Contact forces on a line: energy bounds for AABB and AAABB with masses 1 : 3

Particles on a continuous line, at zero total momentum, have H = Σpᵢ²/2mᵢ − Σgᵢⱼ δ(xᵢ − xⱼ), with ħ = 1, masses m_A = 1 and m_B = 3, and couplings g_AA = 0, g_AB = 3 and g_BB = 1. Like particles are bosons. Bound the bottom E of the spectrum of AABB and AAABB, and test its stability.

Bounds given as decimals are rounded outwards (lower ones down, upper ones up), and decimal values of ε down. Percentages come from the printed numbers.

Pairs. If the kinetic energy is shared out as Σaᵢⱼpᵢⱼ², with pᵢⱼ conjugate to xᵢ − xⱼ, each attractive pair contributes at least −g²/4a. With μ the reduced mass, the naive a = 1/[2μ(N − 1)], for N particles, drops the pairs' overall motion, and Hall and Post's a = (mᵢ + mⱼ)/(2μΣm) does not. Their optimized version also mixes spectators' momenta into each pᵢⱼ (particles are numbered alphabetically). Percentages are gaps to the best upper bound, relative to its size.
For AABB, the attractive pairs AB and BB get a = (2/9, 1/9) and E ≥ 4 × (−81/8) − 9/4 = −171/4 (113%), or a = (1/3, 1/4) and E ≥ 4 × (−27/4) − 1 = −28 (39%). With p₁₃ = (p₁ − p₃)/2 − (29/110)p₂ − (8/55)p₄ and p₃₄ = (p₃ − p₄)/2, the shares can be a = (0.42866, 0.11779), rounded down, and E ≥ −23.12 (15%).
For AAABB, the attractive pairs AB and BB get a = (1/6, 1/12) and E ≥ 6 × (−27/2) − 3 = −84 (172%), or a = (8/27, 2/9) and E ≥ 6 × (−243/32) − 9/8 = −747/16 (51%). With p₁₄ = (p₁ − p₄)/2 − (56/195)(p₂ + p₃) − (5/26)p₅ and p₄₅ = (p₄ − p₅)/2, the shares can be a = (0.4034, 0.1041), rounded down, and E ≥ −35.87 (16%).

Orderings. Cut space into the orderings of the particles, and split each contact's g into shares y and y′ for the two orderings that meet there. In one ordering, give the particles numbers u that step up by y from left to right. Completing the squares |∂ᵢΨ + 2mᵢuᵢΨ|², with Σmu shifted to 0, absorbs those shares and leaves the energy ε = −2[Σmu² − (Σmu)²/Σm], so E ≥ min ε. One choice is y = g/2. Another is Barta's, 2mᵢuᵢ = −∂ᵢ ln ψ for ψ = exp(−Σκᵢⱼ|xᵢ − xⱼ|) with κ = μg, and then ε is ψ's local energy. Mirror images are counted together.
For AABB, κ = 0 (AA), 9/4 (AB) and 3/2 (BB).
ordering | ε for y = g/2 | 2mu from ψ | its ε
AABB | −159/16 | −9/2, −9/2, 3, 6 | −111/4
ABAB | −171/4 | −9/2, −3/2, 0, 6 | −33/2
ABBA | −13 | −9/2, −3/2, 3/2, 9/2 | −21
BAAB | −27 | −6, 0, 0, 6 | −12
Halving is limited by ABAB, where u = (0, 3/2, 3, 9/2) and E ≥ −2[153/2 − 21²/8] = −171/4 (113%). Barta's choice is limited by AABB, and gives E ≥ −111/4 (38%).
For AAABB, κ = 0 (AA), 9/4 (AB) and 3/2 (BB).
ordering | ε for y = g/2 | 2mu from ψ | its ε
AAABB | −13 | −9/2, −9/2, −9/2, 21/4, 33/4 | −741/16
AABAB | −55 | −9/2, −9/2, 3/4, 0, 33/4 | −507/16
AABBA | −166/9 | −9/2, −9/2, 3/4, 15/4, 9/2 | −525/16
ABAAB | −43 | −9/2, −15/4, 0, 0, 33/4 | −381/16
ABABA | −63 | −9/2, −15/4, 0, 15/4, 9/2 | −399/16
BAAAB | −27 | −33/4, 0, 0, 0, 33/4 | −363/16
Halving is limited by ABABA, where u = (0, 3/2, 3, 9/2, 6) and E ≥ −2[225/2 − 27²/9] = −63 (104%). Barta's choice is limited by AAABB, and gives E ≥ −741/16 (50%).

Best shares. Maximizing min ε, with y + y′ ≥ g at each contact, is a convex problem, whose solution is rounded here. The last column compares its multipliers with the orderings' probabilities in the best one-term trial state, each rounded so that they add up to 1. For AABB:
ordering | y | ε | probability
AABB | 0, 2.31, 0.5 | −20.42 | 0.320 / 0.275
ABAB | 1.7, 0.69, 1.04 | −20.33 | 0.323 / 0.349
ABBA | 1.96, 0.5, 1.96 | −20.29 | 0.265 / 0.258
BAAB | 1.3, 0, 1.3 | −20.28 | 0.092 / 0.118
So E ≥ −20.42, and with six decimals in y, E ≥ −20.34 (1.1%, 0.06 s).
For AAABB:
ordering | y | ε | probability
AAABB | 0, 0, 2.51, 0.5 | −31.23 | 0.155 / 0.127
AABAB | 0, 1.9, 0.49, 1.18 | −31.02 | 0.180 / 0.172
AABBA | 0, 2.18, 0.5, 1.82 | −31.21 | 0.336 / 0.328
ABAAB | 1.39, 1.1, 0, 1.42 | −31.24 | 0.148 / 0.168
ABABA | 1.58, 0.82, 0.82, 1.58 | −31.11 | 0.146 / 0.161
BAAAB | 1.61, 0, 0, 1.61 | −31.11 | 0.035 / 0.044
So E ≥ −31.24, and with six decimals in y, E ≥ −31.17 (0.94%, 0.03 s).

Upper bounds. The state exp(−Σ c × gap between neighbours) is continuous if each rate c depends only on the two groups that the gap separates, and an ordering then has weight Π1/c, as does its mirror image.
For AABB, ψ has c = 9/2 (A|ABB), 6 (B|AAB), 9 (AA|BB) and 6 (AB|AB), and the weighted mean of its ε gives E ≤ −1284/65. Rates (4.4, 6.5, 8.4, 6.6) give −20.01, and a sum of six such terms gives −20.11 (3.3 s).
For AAABB, ψ has c = 9/2 (A|AABB), 33/4 (B|AAAB), 9 (AA|ABB), 33/4 (AB|AAB) and 27/2 (BB|AAA), and the weighted mean of its ε gives E ≤ −30.48. Rates (4.5, 8.6, 8.7, 8.9, 12) give −30.76, and a sum of six such terms gives −30.88 (3.2 s).

Result. The same method bounds the fragments, whose energies are the break-up thresholds. For AABB, −20.34 ≤ E ≤ −20.11. The thresholds obey E(ABB) ≥ −10.09, E(AAB) ≥ −6.86, E(AB) + E(AB) ≥ −6.75 and E(BB) + E(AA) ≥ −0.75, so AABB is stable by at least 10. For AAABB, −31.17 ≤ E ≤ −30.88. The thresholds obey E(AABB) ≥ −20.34, E(AAAB) ≥ −10.43, E(AAB) + E(AB) ≥ −10.24 and E(ABB) + E(AA) ≥ −10.09, and the rest are no lower than the last, so AAABB is stable by at least 10.